Temple and Schur bounds for Fe₄ as a square

All 4 sites are Fe³⁺ (s = 5/2). H = Σ J Sᵢ·Sⱼ over 4 bonds (model values, cm⁻¹):
J = 20 on 2–3
J = 18 on 1–2
J = 12 on 1–4
J = 11 on 3–4
Bound E(S), the lowest energy of total spin S, and find the ground state's spin.

Bounds are rounded outwards (lower ones down, upper ones up), and the squared elements w and the terms of Schur's sum are rounded up. Errors and differences come from the printed numbers.

With S(…) summing spins, H is H₀ = 18 S(1,3)·S₂ + 11 S(1,2,3)·S₄ plus V = S₁·S₄ + 2 S₂·S₃ − 11 S₂·S₄. If S(1,3) and S(1,2,3) have spins a and b, H₀ has Kambe's levels ε = −9 a(a+1) + 3.5 b(b+1) + 5.5 S(S+1) − 126.875. Piece by piece,
  S₁·S₄ ≥ −(5/2)×(5/2 + 1) = −8.75
  2 S₂·S₃ ≥ −2×(5/2)×(5/2 + 1) = −17.5
  −11 S₂·S₄ ≥ −11×(5/2)×(5/2) = −68.75
So V ≥ −8.75 − 17.5 − 68.75 = −95.

By Weyl, a sector's nth level is at least its nth ε − 95; ρ is this bound for n = 2. Its first Kambe state has ⟨H⟩ = η ≥ E, where each bond of V adds J × projection factors × the dot product of the groups it joins. V's squared elements w to other states follow from 6j symbols, and only nonzero ones are listed. Temple gives E ≥ η − Σw/(ρ − η) if η < ρ. The Schur complement gives E ≥ L if L < ρ and Σ w/(ε − 95 − L) ≤ η − L.

S = 0, 6 multiplets: (a, b) = (5, 5/2) at ε = −366.25, (4, 5/2) at −276.25, (3, 5/2) at −204.25, (2, 5/2) at −150.25, …
  η = −366.25 + 1×(6/7)×(−35/4) + 2×(1/2)×(−15) − 11×(−5/7)×(−35/4) = −457.5, and ρ = −371.25.
  To (4, 5/2) at −276.25: w = (1 + 2)²×275/144 < 17.19
  Temple: E ≥ −457.5 − 17.19/86.25 ≥ −457.700.
  Schur: L = −457.699 works, as 17.19/86.449 ≤ 0.1989 ≤ 0.199.

S = 1, 15 multiplets: (a, b) = (5, 5/2) at ε = −355.25, (5, 7/2) at −330.75, (4, 3/2) at −282.75, (4, 5/2) at −265.25, …
  η = −355.25 + 1×(6/7)×(−31/4) + 2×(1/2)×(−15) − 11×(−5/7)×(−31/4) = −6129/14, between −437.78572 and −437.78571, and ρ = −425.75.
  To (5, 7/2) at −330.75: w = (1 + 2×11)²×75/98 < 404.85
  To (4, 3/2) at −282.75: w < 1.426
  To (4, 5/2) at −265.25: w = (31×1 + 35×2)²×11/7056 < 15.903
  To (4, 7/2) at −240.75: w < 0.0094483
  Temple: E ≥ −437.78572 − 422.1884483/12.03571 ≥ −472.864, worse than Weyl's −450.25.
  Schur: L = −452.893 works, as 404.85/27.143 + 1.426/75.143 + 15.903/92.643 + 0.0094483/117.143 ≤ 14.91545 + 0.01898 + 0.17166 + 0.00009 = 15.10618 ≤ 15.10728. Weyl's −450.25 is better.

Diagonalization certifies −457.612776 ≤ E(0) ≤ −457.612775. Errors from that upper end, relative to η − E ≈ −457.5 + 457.612775 = 0.112775, with Schur and Ritz keeping the lowest Kambe states exactly:
  Weyl: ≥ −461.25 (3225%)
  Temple: ≥ −457.700 (77%)
  1 state: ≥ −457.699 (76%), ≤ −457.5 (100%)
  2 states: ≥ −457.61289 (0.10%), ≤ −457.61262 (0.14%)
  3 states: ≥ −457.612776 (<0.01%), ≤ −457.612775 (<0.01%)
Second-order perturbation theory, −457.5 − 17.19/90 ≈ −457.691, is too low by 69% of η − E.

For other spins Weyl gives E(2) ≥ −428.25 from (5, 5/2), E(3) ≥ −395.25 from (5, 5/2), E(4) ≥ −351.25 from (5, 5/2), and no less for the rest. So S = 0 is lowest, by between −450.25 + 457.612775 = 7.362775 and −437.78571 + 457.612776 = 19.827066 cm⁻¹.